A Peierls distortion of the Kondo lattice model on the two-leg ladder at n = 1

Spin-½ electrons move on an infinite one-dimensional lattice with sites A, B, C and D in each cell. Each site i also has a localized spin ½, labelled i′. Each cell's bonds, with the far end's cell offset in brackets, are of two types:
  α (legs): A–C, B–D, C–A(1), D–B(1), with t = 1
  β (rungs): A–B, C–D, with t = 0.5
Each site has three bonds.

  H = −Σ_bonds t T_ij + Σ_sites J_K S_i·S_i′,

with T_ij = Σ_σ (c†_iσ c_jσ + h.c.) and S_i the spin at i. Here J_K = 3. There is n = 1 electron per site, and e is the ground-state energy per site. A static distortion multiplies t by 1 + u on A–C and B–D, and by 1 − u on C–A(1) and D–B(1), at an elastic cost Ku² per site, with |u| ≤ 1. For which K does the minimum of Φ = e(u) + Ku² provably lie at u ≠ 0, and where?

Bounds on e, Φ and |u| are rounded outwards (lower ones down, upper ones up), and the limits on K down. Gaps come from the printed numbers.

Lower bounds come from Anderson's argument. In a symmetry-averaged state equivalent terms have equal means, so one cell of H has the same mean as any cluster operator h with the same total coefficient for each type of term. That mean is at least the lowest level of h over all particle numbers, or the sum of these if several clusters share h. All sites are equivalent. At u ≠ 0 only the symmetries that keep the distortion count, so some types split. The coefficients are optimized on the sites A0 C0 A1 (I) and A0 B0 C0 (II), and then on A0 B0 C0 D0 A1, there with T_ij and S_i·S_j allowed on further pairs, in 12 s a point. Sites are named by position, so B1 is site B of cell 1. Upper bounds are from matrix-product states of bond dimension up to 56. The gap between the two is given relative to the energy 0.2554 that the undistorted trial state gains over uncorrelated sites, filled at random so as to minimize just the on-site terms. At u = 0 these have energy −2.2500.

At u = 0, with sites numbered from 1 as listed, the coefficients on three sites round to
  h on I = −3(T_12 + T_23)/2 + 0.19(S_1·S_1′ + S_3·S_3′)/2 + 7.01 S_2·S_2′.
  h on II = −T_13 − T_12 + 4.67 S_1·S_1′ + 0.07 S_2·S_2′ + 0.06 S_3·S_3′.
With 0, 1, 2, … electrons the lowest levels are about 0.00, −6.01, −6.29, −6.346, −6.29, −6.01, 0.00 on I; 0.00, −4.00, −4.191, −4.231, −4.191, −4.00, 0.00 on II. The proved minima give e ≥ [−6.3462 − 4.2308]/4 ≥ −2.6443.

At u = 0.5, the coefficients on three sites round to
  h on I = −1.5 T_12 − T_23 + 0.24 S_1·S_1′ + 5.76 S_2·S_2′.
  h on II = −1.5 T_13 − T_12 + 5.76 S_1·S_1′ + 0.24 S_3·S_3′.
The levels are about 0.00, −4.97, −5.309, −5.320, −5.309, −4.97, 0.00 on I; 0.00, −4.97, −5.309, −5.320, −5.309, −4.97, 0.00 on II. The proved minima give e ≥ [−5.3203 − 5.3203]/4 ≥ −2.6602.

The table's other lower bounds, including all those on 5 sites, come from separate certificates that are not shown. Unless stated otherwise, what follows uses the better lower bound in each row.
u | lower bound, 3 sites | lower bound, 5 sites | upper bound | gap
0 | −2.6443 | −2.5192 | −2.5054 | 5.4%
0.1 | −2.6494 | −2.5217 | – | –
0.2 | −2.6447 | −2.5298 | −2.5172 | 4.9%
0.3 | −2.6447 | −2.5434 | −2.5317 | 4.6%
0.4 | −2.6494 | −2.5624 | −2.5520 | 4.1%
0.5 | −2.6602 | −2.5867 | −2.5780 | 3.4%
0.6 | −2.6771 | −2.6163 | −2.6095 | 2.7%
0.8 | −2.7288 | −2.6917 | −2.6889 | 1.1%
1 | −2.8038 | −2.7893 | – | –

The lattice distorts if some trial state has Φ below the lower bound at u = 0:
  u = 0.2: −2.5172 is too high
  u = 0.3: (−2.5192 + 2.5317)/0.3² proves it for K < 0.138
  u = 0.4: (−2.5192 + 2.5520)/0.4² proves it for K < 0.205
  u = 0.5: (−2.5192 + 2.5780)/0.5² proves it for K < 0.235
  u = 0.6: (−2.5192 + 2.6095)/0.6² proves it for K < 0.250
  u = 0.8: (−2.5192 + 2.6889)/0.8² proves it for K < 0.265
So u ≠ 0 for every K < 0.265. The bound from three sites would reach K < 0.069. If the trial energy at u = 0 were exact, the limit would be 0.295.

A symmetry reverses u, and e is concave in u since H is linear in it. So between grid points e lies above the chords of the lower bounds. At K = 0.21 the best trial state has Φ ≤ −2.6889 + 0.21 × 0.8² ≤ −2.5545.
range of u | slope of the chord | Φ is at least | verdict
0 to 0.1 | −0.025 | −2.5200 | excluded
0.1 to 0.2 | −0.081 | −2.5215 | excluded
0.2 to 0.3 | −0.136 | −2.5245 | excluded
0.3 to 0.4 | −0.19 | −2.5288 | excluded
0.4 to 0.5 | −0.243 | −2.5342 | excluded
0.5 to 0.6 | −0.296 | −2.5407 | excluded
0.6 to 0.8 | −0.377 | −2.5573 | possible
0.8 to 1 | −0.488 | −2.5793 | possible
Solving for the crossings, and rounding outwards, leaves 0.74 ≤ |u| ≤ 1.

At K = 0.15, u = 0.8 gives Φ ≤ −2.5929, which leaves 0.78 ≤ |u| ≤ 1. At K = 0.4, u = 0 gives Φ ≤ −2.5054, which leaves |u| ≤ 0.34. At K = 1, u = 0 gives Φ ≤ −2.5054, which leaves |u| ≤ 0.14.